Sturmian bounds for Be₂He₂H₄¹⁵⁺ as a piece of the triangular lattice

Nuclei 1–8, of charges 4, 2, 1, 1, 1, 1, 4, 2, are fixed in the xy plane at (0,1), (0,3), (1,0), (1,2), (3,0), (3,2), (4,1) and (4,3), with x in units of 0.25 and y in units of 0.25√3. An electron in ℝ³, at distances r₁, …, r₈ from them, has H = −½Δ − 4/r₁ − 2/r₂ − 1/r₃ − 1/r₄ − 1/r₅ − 1/r₆ − 4/r₇ − 2/r₈ in atomic units. We enclose its ground energy E.

Bounds are rounded outwards (lower ones down, upper ones up), and the ratios Mv/v up for E's lower bound and down for its upper one. Gaps and percentages of −E come from the printed bounds.

The point group C₂v makes the sites within {1,7}, {2,8}, {3,5} and {4,6} equivalent. The table gives the distances Rᵢⱼ, the potential of the other charges Zⱼ, and ⟨H⟩ (rounded up) in each nucleus's own 1s orbital. Distances, overlaps and matrices are shown rounded, but used unrounded.
site | to 1 | to 2 | to 3 | to 4 | to 5 | to 6 | to 7 | to 8 | Σ Zⱼ/Rᵢⱼ | 1s energy
1 | 0 | 0.866 | 0.5 | 0.5 | 0.866 | 0.866 | 1 | 1.32 | 14.1 | −21.8
2 | 0.866 | 0 | 1.32 | 0.5 | 1.5 | 0.866 | 1.32 | 1 | 14.2 | −14.9
3 | 0.5 | 1.32 | 0 | 0.866 | 0.5 | 1 | 0.866 | 1.5 | 19.6 | −12.0
4 | 0.5 | 0.5 | 0.866 | 0 | 1 | 0.5 | 0.866 | 0.866 | 23.1 | −12.9
Site 1 gives E ≤ −21.8, and merging all 16 units of charge gives E ≥ −128.

In the inner product of −½Δ + k²/2, k/rᵢ = Σₙ Pᵢₙ/n, where Pᵢₙ projects on the n² Sturmians of shell n about site i (hydrogen orbitals, all with exponent k). So H ≥ −k²/2 exactly when K = Σ ZᵢPᵢₙ/n is at most k (Birman–Schwinger). Past shell N, replacing 1/n by 1/(N+1) raises K and gives a lower bound on E, while replacing it by 0 gives an upper bound. As Σₙ Pᵢₙ = 1, either leaves a finite matrix.

For N = 1, K ≤ 8 + ½Σ ZᵢPᵢ₁, and that sum's nonzero eigenvalues are those of Mᵢⱼ = S(Rᵢⱼ)Zⱼ, with the overlap S(R) = (1+kR)e^(−kR). For a positive v, the top one lies between the least and greatest (Mv)ᵢ/vᵢ (Collatz–Wielandt). At k = 10.1, S(0.5) = 0.039, S(0.866) = 0.0015 and the rest are under 0.0005. Here are M, with its columns summed over equivalent sites, and a v:
M | 1,7 | 2,8 | 3,5 | 4,6 | v | Mv/v
1 | 4.002 | 0.003 | 0.040 | 0.040 | 1 | 4.086
2 | 0.006 | 2.001 | <0.001 | 0.040 | 1 | 2.048
3 | 0.161 | <0.001 | 1.039 | 0.002 | 1 | 1.203
4 | 0.161 | 0.081 | 0.002 | 1.039 | 1 | 1.283
So K ≤ 8 + 4.086/2 ≤ 10.1, and E ≥ −51.005.
For the upper bound, K ≥ Σ ZᵢPᵢ₁. At k = 4.6, S(0.5) = 0.331, S(0.866) = 0.093, S(1) = 0.056, S(1.32) = 0.016 and S(1.5) = 0.0080. Here are M, with its columns summed over equivalent sites, and a v:
M | 1,7 | 2,8 | 3,5 | 4,6 | v | Mv/v
1 | 4.225 | 0.218 | 0.424 | 0.424 | 2 | 4.648
2 | 0.436 | 2.113 | 0.024 | 0.424 | 0 | –
3 | 1.695 | 0.048 | 1.331 | 0.149 | 1 | 4.868
4 | 1.695 | 0.847 | 0.149 | 1.331 | 1 | 4.868
So K reaches 4.648 ≥ 4.6, and E ≤ −10.58.

More shells, with k tuned, give these bounds in interval arithmetic. Only functions invariant under C₂v are needed, as the ground state is positive.
N | functions | tail 16/(N+1) | lower | upper | gap/(−E) | time
1 | 4 | 8 | −50.1 | −11.0 | 166% | 30 ms
2 | 16 | 16/3 | −32.6 | −15.1 | 74% | 30 ms
3 | 40 | 4 | −26.6 | −19.2 | 31% | 30 ms
4 | 80 | 16/5 | −24.7 | −21.6 | 13% | 40 ms
6 | 224 | 16/7 | −23.86 | −23.10 | 3.2% | 0.1 s
8 | 480 | 16/9 | −23.70 | −23.37 | 1.4% | 0.2 s
12 | 1456 | 16/13 | −23.62 | −23.50 | 0.51% | 2.6 s
13 | 1820 | 8/7 | −23.605 | −23.520 | 0.36% | 3.5 s
From N = 8 to 13 the gap falls like N^−2.8. The upper bound passes site 1's −21.8 by N = 6. An uncertified Ritz calculation in 434 Gaussians gives −23.571.

A cut only misprices the weight beyond it. Here, uncertified, are the N = 13 trial state's weights ⟨Pᵢₙ⟩ in percent, the Gaussians' ⟨1/rᵢ⟩ = −∂E/∂Zᵢ, and the same derivative of the N = 2 lower bound.
site | n=1 | 2 | 3 | 4 | 5 | 6 | n>6 | ⟨1/rᵢ⟩ | at N=2
1 | 31.7 | 19.8 | 16.5 | 14.7 | 9.1 | 3.0 | 5.2 | 2.38 | 5.11
2 | 0.9 | 5.3 | 17.5 | 28.6 | 22.1 | 9.9 | 15.7 | 1.07 | 2.56
3 | 6.0 | 23.6 | 33.3 | 20.6 | 9.0 | 2.6 | 4.9 | 1.62 | 2.69
4 | 12.9 | 30.4 | 29.0 | 14.4 | 6.5 | 2.1 | 4.7 | 1.90 | 2.70
So ⟨−½Δ⟩ ≈ −23.57 + 8×2.38 + 4×1.07 + 2×1.62 + 2×1.90 ≈ 6.8. Cutting only some sites from 8 shells to 2 drops the lower bound from −23.70 to −26.10 for {2,8} (10% of −E), −25.76 for {1,7} (8.8%), −24.18 for {3,5} (2.0%) and −24.11 for {4,6} (1.7%).

Taking one nucleus away, with the others fixed, releases its repulsion less the rise in E:
removed | N | new E | repulsion lost | net energy released
1 | 8 | [−18.46, −18.16] | [56.522, 56.523] | [51.07, 51.47]
2 | 8 | [−21.67, −21.40] | [28.439, 28.440] | [26.23, 26.59]
3 | 8 | [−22.18, −21.86] | [19.618, 19.619] | [17.87, 18.28]
4 | 8 | [−21.97, −21.61] | [23.082, 23.083] | [21.08, 21.54]
Losing nucleus 1 provably releases most among these.